Proving Temple's hypothesis for ¹Σ⁺, ³Σ⁺ and ³Π in BeH₂⁴⁺ (line with spacings R and 3R/2, R = 1.25 bohr)

Two electrons move in the continuum around fixed nuclei: H(1), H(2) and Be lie on a line in that order, with spacings R and 3R/2, where R = 1.25. In atomic units Ĥ = h₁ + h₂ + 1/r₁₂, with h = −∇²/2 − 1/r_H(1) − 1/r_H(2) − 4/r_Be. Energies omit the nuclear repulsion, 1/1.25 + 4/1.875 + 4/3.125 ≈ 4.213. The point group is C∞v, of whose rotations about the z axis only multiples of 45° are used to sort the states. In each of the sectors ¹Σ⁺ (totally symmetric), ³Σ⁺ and ³Π (transforming like x), the levels are E₀ ≤ E₁ ≤ …, with each multiplet counted once. How much repulsion must a bound on E₁ keep for Temple's inequality to bound E₀?

Bounds are rounded outwards (lower ones and ρ down, upper ones up). Gaps and widths come from the printed numbers, and the gaps are rounded up.

For a normalized ψ of K symmetrized correlated Gaussians, λ = ⟨Ĥ⟩ is an upper bound and r = (Ĥ − λ)ψ is the residual. If λ < ρ ≤ E₁, then (Ĥ − E₀)(Ĥ − ρ) ≥ 0, which gives Temple's E₀ ≥ λ − ‖r‖²/(ρ − λ). Even with half its kinetic energy, h is certified to stay above −18.5. So with T the electrons' kinetic energy and any s > 0, Ĥ + c ≥ (T + s)/2 for c = 37 + s/2. Dividing the product by Ĥ + c discounts the residual's short wavelengths, and gives the weighted bound E₀ ≥ λ − μ(ρ + c)/(ρ − λ) for a certified μ ≥ 2⟨r|(T + s)⁻¹|r⟩. Both norms are rounded up far enough to cover the rounding of λ.

The states of h below −0.85 are counted by the eigenvalues above 1 of its Birman–Schwinger kernel. Expanding that in 1950 Sturmians, with a bound on the rest, shows that eigenvalue number 31 is at most 0.984, so there are only 30: 10×σ + 6×π + 3×δ + φ. Gaussian orbitals |i⟩ approximate those, and 7×σ + 3×π + δ more, marked °, allow for correlation. Bounds on their residuals prove h ≥ Σ eᵢ|i⟩⟨i| − 0.85(1 − P), where P projects on all 45. These are the main ones used below, with their radius about the centre of charge, their mean inverse distance from each kind of centre (which shows where they sit) and their e:

orbital | √⟨r²⟩ | ⟨1/r_H(1)⟩ | ⟨1/r_H(2)⟩ | ⟨1/r_Be⟩ | e
1σ | 0.933 | 0.32 | 0.54 | 4.00 | −8.865
2σ | 1.25 | 0.60 | 1.19 | 0.80 | −3.401
1π | 1.49 | 0.33 | 0.52 | 1.01 | −2.814
3σ | 1.97 | 0.26 | 0.39 | 1.04 | −2.637
4σ | 1.9 | 0.98 | 0.88 | 0.67 | −2.498
2π | 2.2 | 0.48 | 0.61 | 0.52 | −1.820
5σ | 2.6 | 0.56 | 0.72 | 0.47 | −1.722
6σ | 2.7 | 0.65 | 0.53 | 0.53 | −1.479
3π | 3.1 | 0.25 | 0.33 | 0.48 | −1.429
4π | 3.1 | 0.45 | 0.41 | 0.39 | −1.207
5π | 4.1 | 0.29 | 0.35 | 0.32 | −1.046
7π° | 2.7 | 0.29 | 0.41 | 0.90 | −0.485
13σ° | 2.2 | 0.39 | 0.53 | 1.09 | −0.336
16σ° | 1.2 | 0.40 | 0.62 | 2.65 | 3.305
17σ° | 1.1 | 0.33 | 0.54 | 6.42 | 5.686

Without repulsion a configuration has its bare energy, the sum of its e. A state with an electron outside P is only known to lie above −8.865 − 0.85 = −9.715, a ceiling on every bound from these orbitals. Bazley's projection restores part of the repulsion: by Cauchy–Schwarz, 1/r₁₂ is at least the operator that is (Q r₁₂ Q)⁻¹ on a set Q of configurations and 0 elsewhere, so that replacement lowers every level. A bound is set either by an eigenvalue of the matrix inside Q or by something left outside. Q starts from the lowest two configurations. Each later step adds the lowest one outside if that holds the bound down, and otherwise the one that gains most at that step. The first few give a certificate: with their bare energies D on a diagonal and a rounded matrix M ≥ Q r₁₂ Q, completing squares in D + M⁻¹ − x leaves as many negative ones as there are eigenvalues below x. That is done with the exact M⁻¹ and shown rounded, without terms under 0.0005, and rounding M and x can leave it a little below the table's row for the same configurations. The conclusions use each table's last row, and not these short certificates. Each table also shows how far below λ the two bounds on E₀ fall with that ρ, rounded up.

¹Σ⁺ has 17·18/2 (σ⊗σ) + 9·10/2 (π⊗π) + 4·5/2 (δ⊗δ) + 1·2/2 (φ⊗φ) = 209 configurations. With K = 128 (9.3 s), λ = −15.36665186, ‖r‖² = 1.21, s = 10, c = 42 and μ = 9.66×10⁻⁷.

added to Q | its bare energy | ρ set by | ρ | ρ − λ | Temple gap | weighted gap
nothing |  | 1σ 2σ | −12.266 | 3.10065186 | 0.391 | 0.00000927
(1σ)² | −8.865 − 8.865 = −17.730 | 1σ 2σ | −12.266 | 3.10065186 | 0.391 | 0.00000927
1σ 2σ | −8.865 − 3.401 = −12.266 | Q's matrix | −11.656 | 3.71065186 | 0.327 | 0.00000790
1σ 4σ | −8.865 − 2.498 = −11.363 | Q's matrix | −11.635 | 3.73165186 | 0.325 | 0.00000787
1σ 6σ | −8.865 − 1.479 = −10.344 | Q's matrix | −11.628 | 3.73865186 | 0.324 | 0.00000785
1σ 17σ° | −8.865 + 5.686 = −3.179 | Q's matrix | −11.626 | 3.74065186 | 0.324 | 0.00000785
1σ 16σ° | −8.865 + 3.305 = −5.560 | Q's matrix | −11.624 | 3.74265186 | 0.324 | 0.00000785
all 209 |  | Q's matrix | −11.591 | 3.77565186 | 0.321 | 0.00000779

Dropping the repulsion already gives ρ > λ. For the first three, with x = −11.636:

rows of M | rows of M⁻¹, to four decimals | diagonal of D + M⁻¹ − x
0.548  −0.087  −0.068 | 1.8556  0.1263  0.0860 | −4.2384
−0.087  1.660  −0.561 | 0.1263  0.6654  0.1668 | 0.0354
−0.068  −0.561  2.290 | 0.0860  0.1668  0.4801 | 0.7531

The quadratic form is about −4.238(v₁ − 0.030v₂ − 0.020v₃)² + 0.755(v₃ + 0.224v₂)² + 0.0012v₂². Outside Q nothing is below 1σ 3σ at −11.502, so E₁ ≥ −11.636, against the table's −11.635.

³Σ⁺ has 17·16/2 (σ⊗σ) + 9·8/2 (π⊗π) + 4·3/2 (δ⊗δ) = 178 configurations. With K = 256 (27 s), λ = −11.612922, ‖r‖² = 1.06, s = 10, c = 42 and μ = 4.67×10⁻⁶.

added to Q | its bare energy | ρ set by | ρ | ρ − λ | Temple gap | weighted gap
nothing |  | 1σ 3σ | −11.502 | 0.110922 | 9.56 | 0.001285
1σ 2σ | −8.865 − 3.401 = −12.266 | 1σ 3σ | −11.502 | 0.110922 | 9.56 | 0.001285
1σ 3σ | −8.865 − 2.637 = −11.502 | 1σ 4σ | −11.363 | 0.249922 | 4.25 | 0.000573
1σ 4σ | −8.865 − 2.498 = −11.363 | Q's matrix | −10.877 | 0.735922 | 1.45 | 0.000198
1σ 6σ | −8.865 − 1.479 = −10.344 | Q's matrix | −10.858 | 0.754922 | 1.41 | 0.000193
1σ 5σ | −8.865 − 1.722 = −10.587 | Q's matrix | −10.855 | 0.757922 | 1.40 | 0.000192
1σ 13σ° | −8.865 − 0.336 = −9.201 | Q's matrix | −10.851 | 0.761922 | 1.40 | 0.000191
all 178 |  | Q's matrix | −10.817 | 0.795922 | 1.34 | 0.000183

Dropping the repulsion already gives ρ > λ. For the first three, with x = −10.878:

rows of M | rows of M⁻¹, to four decimals | diagonal of D + M⁻¹ − x
1.692  −0.095  −0.533 | 0.6401  0.0451  0.1479 | −0.7479
−0.095  1.431  −0.025 | 0.0451  0.7021  0.0180 | 0.0781
−0.533  −0.025  2.315 | 0.1479  0.0180  0.4662 | −0.0188

The quadratic form is about −0.748(v₁ − 0.060v₂ − 0.198v₃)² + 0.0808(v₂ + 0.332v₃)² + 0.0015v₃². Outside Q nothing is below 1σ 5σ at −10.587, so E₁ ≥ −10.878, against the table's −10.877.

³Π has 17·9 (σ⊗π) + 9·4 (π⊗δ) + 4·1 (δ⊗φ) = 193 configurations. With K = 256 (38 s), λ = −10.831205, ‖r‖² = 1.43, s = 10, c = 42 and μ = 1.10×10⁻⁵. This ψ also reaches ³Φ, which Bazley's bound puts above −9.715.

added to Q | its bare energy | ρ set by | ρ | ρ − λ | Temple gap | weighted gap
nothing |  | 1σ 2π | −10.685 | 0.146205 | 9.79 | 0.002357
1σ 1π | −8.865 − 2.814 = −11.679 | 1σ 2π | −10.685 | 0.146205 | 9.79 | 0.002357
1σ 2π | −8.865 − 1.820 = −10.685 | 1σ 3π | −10.294 | 0.537205 | 2.67 | 0.000650
1σ 3π | −8.865 − 1.429 = −10.294 | Q's matrix | −10.253 | 0.578205 | 2.48 | 0.000604
1σ 4π | −8.865 − 1.207 = −10.072 | Q's matrix | −10.246 | 0.585205 | 2.45 | 0.000597
1σ 7π° | −8.865 − 0.485 = −9.350 | Q's matrix | −10.239 | 0.592205 | 2.42 | 0.000590
1σ 5π | −8.865 − 1.046 = −9.911 | Q's matrix | −10.231 | 0.600205 | 2.39 | 0.000583
all 193 |  | Q's matrix | −10.218 | 0.613205 | 2.34 | 0.000571

Dropping the repulsion already gives ρ > λ. For the first three, with x = −10.254:

rows of M | rows of M⁻¹, to four decimals | diagonal of D + M⁻¹ − x
1.328  −0.269  −0.324 | 0.7907  0.0801  0.0881 | −0.6343
−0.269  2.431  0.204 | 0.0801  0.4221  −0.0221 | −0.0089
−0.324  0.204  2.724 | 0.0881  −0.0221  0.3792 | 0.3392

The quadratic form is about −0.634(v₁ − 0.126v₂ − 0.139v₃)² + 0.351(v₃ − 0.031v₂)² + 0.0008v₂². Outside Q nothing is below 1σ 4π at −10.072, so E₁ ≥ −10.254, against the table's −10.253.

Below, E₀ is enclosed by λ and the smallest gap. Separate Ritz calculations bound E₁ from above. The width of E₀'s enclosure is given relative to the ionization energy (the ion's ground energy, from a separate trial function, less this level's upper bound: −8.855 + 15.366 = 6.511 for ¹Σ⁺, −8.855 + 11.612 = 2.757 for ³Σ⁺, −8.855 + 10.831 = 1.976 for ³Π).

sector | leading configurations of E₀ → E₁ (uncertified) | E₀ | width | E₁ | E₁ − E₀
¹Σ⁺ | (1σ)² (98%) → 1σ 2σ (90%) | [−15.36665965, −15.36665186] | 0.00012% | [−11.591, −11.571] | [3.775, 3.796]
³Σ⁺ | 1σ 2σ (94%) → 1σ 4σ (79%) | [−11.613105, −11.612922] | 0.0066% | [−10.817, −10.799] | [0.795, 0.815]
³Π | 1σ 1π (93%) → 1σ 2π (90%) | [−10.831776, −10.831205] | 0.029% | [−10.218, −10.197] | [0.613, 0.635]

The second Ritz value of ψ's Gaussians, −11.486 in ¹Σ⁺ and −10.797 in ³Σ⁺, is above E₁ and would be a false ρ. The lowest triplet is ³Σ⁺, as the same methods give ³Π ≥ −10.831776, ³Δ ≥ −9.971 and at least −9.715 in every other sector.